Positive kernels for the spin-½ chain with Heisenberg couplings (1/r)(1/2)^(r − 1) and short-range Heisenberg bonds

Each site n ∈ ℤ has a spin Sₙ of length ½ (ħ = 1), and

H = Σₙ Σᵣ J(r) Sₙ·Sₙ₊ᵣ + Σₙ [−1.5 Sₙ·Sₙ₊₁],

with J(r) = (1/r)(1/2)^(r − 1) for every r ≥ 1. Bound the ground-state energy per site, e, with no cut-off on the range.

Bounds are rounded outwards (lower ones down, upper ones up), and each term of a lower bound, such as the self-energy, is rounded down. Gaps and percentages come from the printed numbers.

For a block of ℓ adjacent spins with total spin T, let Q(ℓ) = T² ≥ 0. Summed over positions, it holds each pair at distance r < ℓ with weight 2(ℓ − r), and each Sₙ² with weight ℓ. Since J = 1, 1/4, 1/12, 1/32, 1/80, 1/192, … is convex, the numbers a(ℓ) = [J(ℓ − 1) − 2J(ℓ) + J(ℓ + 1)]/2 are positive: a(4) = 1/60, a(5) = 11/1920, a(6) ≈ 0.00216, a(7) ≈ 0.000860, …. Per site, the sum of a(ℓ)Q(ℓ) over ℓ ≥ 4 is ½G(0) Sₙ² + Σᵣ G(r) Sₙ·Sₙ₊ᵣ, where G equals J for r ≥ 3 and continues inwards along a straight line, G(2) = 13/96, G(1) = 3/16 and G(0) = 23/96. G is called a positive kernel because this operator is nonnegative. Odd blocks have half-integer spin and Q ≥ 3/4, so it is even at least (3/4)[a(5) + a(7) + …] ≥ 0.0050.

Taking that operator out of H leaves J − G = 13/16 at r = 1 and 11/96 at r = 2, the short-range terms, and the self-energy −(23/192) Sₙ² = −23/256. Apart from that constant, this is the sum of the translates of

K = −(11/32) (S₁·S₂ + S₂·S₃) + (11/96) S₁·S₃,

and so at least K's lowest level per site. The sectors of K begin at −11/128 ≈ −0.086 for total spin ½ (2 multiplets) and −55/384 ≈ −0.14323 for 3/2 (1). So e ≥ −0.1433 − 0.0899 + 0.005 = −0.2282.

A matrix-product state of bond dimension 24, with blocks of over 49 spins bounded piecewise by Cauchy–Schwarz, gives e ≤ −0.1427. It has ⟨Q(4)⟩ = 2.23, ⟨Q(5)⟩ = 1.88, ⟨Q(6)⟩ = 1.72, ⟨Q(7)⟩ = 1.91 and ⟨Q(12)⟩ = 2.09. Its Σ a(ℓ)[⟨Q(ℓ)⟩ − min Q(ℓ)] over 4 ≤ ℓ ≤ 49 is 0.050, which is 58% of the gap from −0.1427 down to −0.2282.

Using only blocks with ℓ ≥ 6 gives G(0), …, G(4) ≈ 0.0490, 0.0417, 0.0344, 0.0271, 0.01979, so J − G ≈ 0.9583, 0.2156, 0.0562, 0.0115. Sharing each remaining term unevenly among its copies on five spins gives

K = −0.12 S₁·S₂ − 0.15085 S₂·S₃ − 0.15085 S₃·S₄ − 0.12 S₄·S₅ + 0.08 S₁·S₃ + 0.0556 S₂·S₄ + 0.08 S₃·S₅ + 0.0281 S₁·S₄ + 0.0281 S₂·S₅ + 0.0115 S₁·S₅.

The sectors of K begin at −0.1546 for total spin ½, −0.117 for 3/2 and −0.0646 for 5/2. So e ≥ −0.1546 − 0.0184 (self-energy) + 0.0007 (odd blocks) − 0.0002 (rounding of the couplings) = −0.1725.

Below, couplings that fit in a cluster are bounded by minimizing over density matrices with equal left and right marginals. The longer ones are each set to their least value, −0.75 J(r), or absorbed in a kernel that equals J at those distances. It is the straight line, or an optimized one that may hold any squares of weighted sums of 25 adjacent spins and reweight the odd blocks. A gap is the distance to −0.1427 as a fraction of |e| ≈ 0.1427.

spins | ΣJ beyond the cluster | bond by bond | gap | straight line | gap | optimized | gap | its time
3 | 0.14 | −0.290 | 103% | −0.228 | 60% | −0.175 | 23% | 0.1 s
4 | 0.053 | −0.228 | 60% | −0.172 | 21% | −0.171 | 20% | 0.1 s
5 | 0.022 | −0.193 | 35% | −0.172 | 21% | −0.171 | 20% | 0.1 s
6 | 0.0092 | −0.182 | 28% | −0.172 | 21% | −0.171 | 20% | 0.2 s
7 | 0.0040 | −0.157 | 10% | −0.154 | 7.9% | −0.153 | 7.2% | 0.5 s
8 | 0.0018 | −0.1498 | 5.0% | −0.1492 | 4.6% | −0.1489 | 4.3% | 0.3 s
9 | 0.00079 | −0.1489 | 4.3% | −0.1486 | 4.1% | −0.1485 | 4.1% | 0.8 s
10 | 0.00036 | −0.1487 | 4.2% | −0.1485 | 4.1% | −0.1485 | 4.1% | 6 s

Altogether −0.1485 ≤ e ≤ −0.1427. The lower bound comes from the table's optimized entry for ten spins, by a separate certificate that is not printed. On ten spins the treatment of the far bonds hardly matters. The kernels there, and the uncertified means of Sₙ·Sₙ₊ᵣ, are:

r | J | straight-line G | optimized G | mean with the optimized G | in the trial state
0 | – | 0.00126 | 0.00127 | – | –
1 | 1.0 | 0.00115 | 0.00120 | 0.126 | 0.122
2 | 0.25 | 0.00105 | 0.00110 | −0.204 | −0.206
3 | 0.083 | 0.00094 | 0.00099 | −0.387 | −0.339
4 | 0.031 | 0.00083 | 0.00088 | −0.154 | −0.130
5 | 0.013 | 0.00073 | 0.00077 | 0.123 | 0.100
6 | 0.0052 | 0.00062 | 0.00065 | 0.241 | 0.172
7 | 0.0022 | 0.00051 | 0.00054 | 0.123 | 0.074
8 | 0.00098 | 0.00041 | 0.00042 | −0.154 | −0.073
9 | 0.00043 | 0.00030 | 0.00031 | −0.387 | −0.131